Lowest level of a pentomino with free, repulsive and attractive walls

· A B
C D ·
E · ·

In the union of these 5 unit squares, a particle has the energy ∫|∇ψ|² + ∮αψ², so that ∂ψ/∂n + αψ = 0 on the boundary. Here α = −1.5 along the right of E and the top of C; α = 5 along the bottom of E, the left of A and the bottom of B; and α = 0 (free, or Neumann) on every other wall. Bound the lowest eigenvalue λ, in the continuum, and decide its sign. Which shared edges matter most to the lower bound?

Bounds are rounded outwards (lower ones down, upper ones up). Gaps and losses come from the printed numbers.

A constant ψ gives λ ≤ (5×3 − 1.5×2)/5 = 12/5. Along a straight run of squares, the energy per unit probability is at least the lowest level of an interval with the same length and end coefficients.

direction | runs | length | α at the ends | level ≥
along x | AB | 2 | 0, 5 | 0.510
along x | CD | 2 | 0, 0 | 0
along x | E | 1 | −1.5, 0 | −2.631
along y | AD | 2 | 0, 0 | 0
along y | B | 1 | 0, 5 | 1.726
along y | CE | 2 | −1.5, 5 | −2.238

No square's two runs are cheaper than E's, so slicing gives λ ≥ −4.869.

From above, try a piecewise bilinear ψ with these corner values:

 · −1  1  1
20  4  1  0
 5  6  3  ·
 1  2  ·  ·

Summed over A to E, ∫|∇ψ|² = (64 + 4 + 880 + 78 + 102)/6 = 188 and ∫ψ² = (82 + 22 + 3124 + 480 + 492)/36 = 350/3. The integral of ψ² is 548/3 where α = −1.5 and 7 where α = 5. So λ ≤ −153/350 ≤ −0.4371.

Hersch's method gives each shared edge its own number p, and adds p∫ψ² over that edge to the energy on one side and −p∫ψ² on the other, which changes nothing in total. Each square then separates into intervals with these Robin coefficients at their ends (α at walls), and λ is at least the lowest square's level. The table gives each interval's two coefficients and its ground state, with rounded constants and coordinates measured within the square, and adds up the exact levels, each rounded down.

square | x ends: ground state | y ends: ground state | level ≥
A | (5, 1.7): sin(1.93x + 0.37) | (−2.2, 0): cosh(2.25(1−y)) | 3.710 − 5.061 = −1.351
B | (−1.7, 0): cosh(1.80(1−x)) | (5, 0): cos(1.31(1−y)) | −3.227 + 1.726 = −1.501
C | (0, 1.5): cos(0.988x) | (0.3, −1.5): cosh(1.59y + 0.19) | 0.976 − 2.522 = −1.546
D | (−1.5, 0): cosh(1.62(1−x)) | (0, 2.2): cos(1.11y) | −2.631 + 1.221 = −1.410
E | (0, −1.5): cosh(1.62x) | (5, −0.3): sin(1.09y + 0.21) | −2.631 + 1.182 = −1.449

Hence λ ≥ −1.546, set by C. Subdividing tightens this. Each row below uses the optimal p on its grid for the lower bound, and Rayleigh–Ritz with piecewise biquadratic functions for the upper one. The best trial state's kinetic energy is 2.26. Graded parts grow as 1:3:5:… from both ends.

parts per side | numbers p | functions | lower | upper | gap/kinetic energy | time
1 | 4 | 33 | −1.517 | −1.042 | 21% | 8 ms
2 equal | 28 | 105 | −1.352 | −1.137 | 9.5% | 10 ms
4 graded | 136 | 369 | −1.243 | −1.181 | 2.7% | 30 ms
8 graded | 592 | 1377 | −1.206 | −1.188 | 0.80% | 70 ms
16 graded | 2464 | 5313 | −1.1945 | −1.1902 | 0.19% | 0.3 s

The attraction pulls λ below zero, which the bilinear trial state is the first to prove.

The undivided squares give −1.517 with optimal p. Here one edge at a time is held at p = 0, a plain Neumann cut, and the others are re-optimized.

edge | size of its best p | λ ≥ | loss
C–D | 1.54 | −2.399 | 0.882
A–D | 2.24 | −1.684 | 0.167
C–E | 0.34 | −1.621 | 0.104
A–B | 1.71 | −1.536 | 0.019

The largest p, 2.24 at A–D, isn't the most needed: its two squares hold 10% of the best trial state, and those of C–D hold 86%.